Is there a bond in the 3dπg state of an electron and the charges 1.2 and 1.2?

An electron in ℝ³ has H = −½Δ − 1.2/r_A − 1.2/r_B in atomic units, with A and B fixed R apart. In ξ = (r_A+r_B)/R and η = (r_B−r_A)/R, the level that becomes 3d in the united atom, 3dπg, has axial angular momentum m = 1, no node in ξ and one node in η. With its energy E(R), does W = E + 1.44/R have a well, or dip under its limit at infinite R?

Bounds are rounded outwards (lower ones down, upper ones up), with R²E rounded down, distances after "good to" up and chords' coefficients to the nearest. The percentage and the limit on t come from the printed numbers, and are rounded down.

At large R, 3dπg becomes the antisymmetric pair of n = 2 parabolic states with n₁ = 0, n₂ = 0, at −9/50. There W ≈ −9/50 + 6/(25R) + 5/R³ (uncertified), which repels at long range through the charges 1.2 and 0.2 of the fragments.

With E = −2p²/R², 2r_Ar_B(H−E) is the sum of X = −∂(ξ²−1)∂ + 1/(ξ²−1) + p²(ξ²−1) − 2.4Rξ on ξ > 1 and Y = −∂(1−η²)∂ + 1/(1−η²) + p²(1−η²) on |η| < 1. X's lowest eigenvalue α and Y's second β grow with p and cancel at the level, so 3dπg lies above a trial energy exactly when α + β > 0 there. On Laguerre and Legendre series, X and Y are diagonal plus a sum of squares. Dropping the squares beyond a cut gives exact floors under α and β, and zeroing the coefficients beyond it gives ceilings. At R = 15, cuts at N Laguerre and L Legendre terms of the right parity give:
N | L | W ≥ | W ≤ | above −9/50?
2 | 2 | −0.2189 | −0.1601 | undecided
2 | 3 | −0.1636 | −0.1623 | yes
2 | 4 | −0.1626 | −0.1624 | yes

By the virial theorem the product RE falls as R grows, with slope −⟨−½Δ⟩. So a floor under E at R keeps W ≥ −9/50 inwards as far as (RE + 1.44)/(−9/50). From R = 15:
E(15) ≥ −0.259, so RW ≥ 15×(−0.259) + 1.44 = −2.445, good to 13.6.
E(13.6) ≥ −0.266, so RW ≥ 13.6×(−0.266) + 1.44 = −2.1776, good to 12.1.
E(12.1) ≥ −0.275, so RW ≥ 12.1×(−0.275) + 1.44 = −1.8875, good to 10.5.
E(10.5) ≥ −0.286, so RW ≥ 10.5×(−0.286) + 1.44 = −1.563, good to 8.7.
E(8.7) ≥ −0.3, so RW ≥ 8.7×(−0.3) + 1.44 = −1.17, good to 6.5.
E(6.5) ≥ −0.318, so RW ≥ 6.5×(−0.318) + 1.44 = −0.627, good to 3.5.
E(3.5) ≥ −0.333, so RW ≥ 3.5×(−0.333) + 1.44 = 0.2745, which isn't negative.
These 7 steps (60 ms) prove W ≥ −9/50 for all R ≤ 15. They exclude neither a well above −9/50 nor one beyond 15. The 0.24/R alone would allow steps of 0.24/(9/50) ≈ 1.33; the first is 1.4, and the shortest but the last 1.4.

As the lowest level of its symmetry, 3dπg also has a concave R²E, since in lengths scaled by R it is the minimum of expectation values that are linear in R. So its chords are floors, and 4 of them (with coefficients shown rounded) do the same work:
0 to 2: R²E from 0 to −1.314, so W ≥ 0.783/R ≥ 0.39150
2 to 5: R²E from −1.314 to −8.2, so W ≥ 3.27667/R² − 0.855333/R ≥ −0.04000
5 to 10: R²E from −8.2 to −28.92, so W ≥ 12.52/R² − 2.704/R ≥ −0.14600
10 to 15: R²E from −28.92 to −58.16, so W ≥ 29.56/R² − 4.408/R ≥ −0.16434

At R = 15, E ≤ −0.25844 lies at least 0.0784 under −9/50, which is at least 81.6% of the repulsion 1.44/15. Multiplying both charges by t and dividing R by t multiplies E by t² and the repulsion by t³, so 3dπg would dip under its limit for t < 0.816.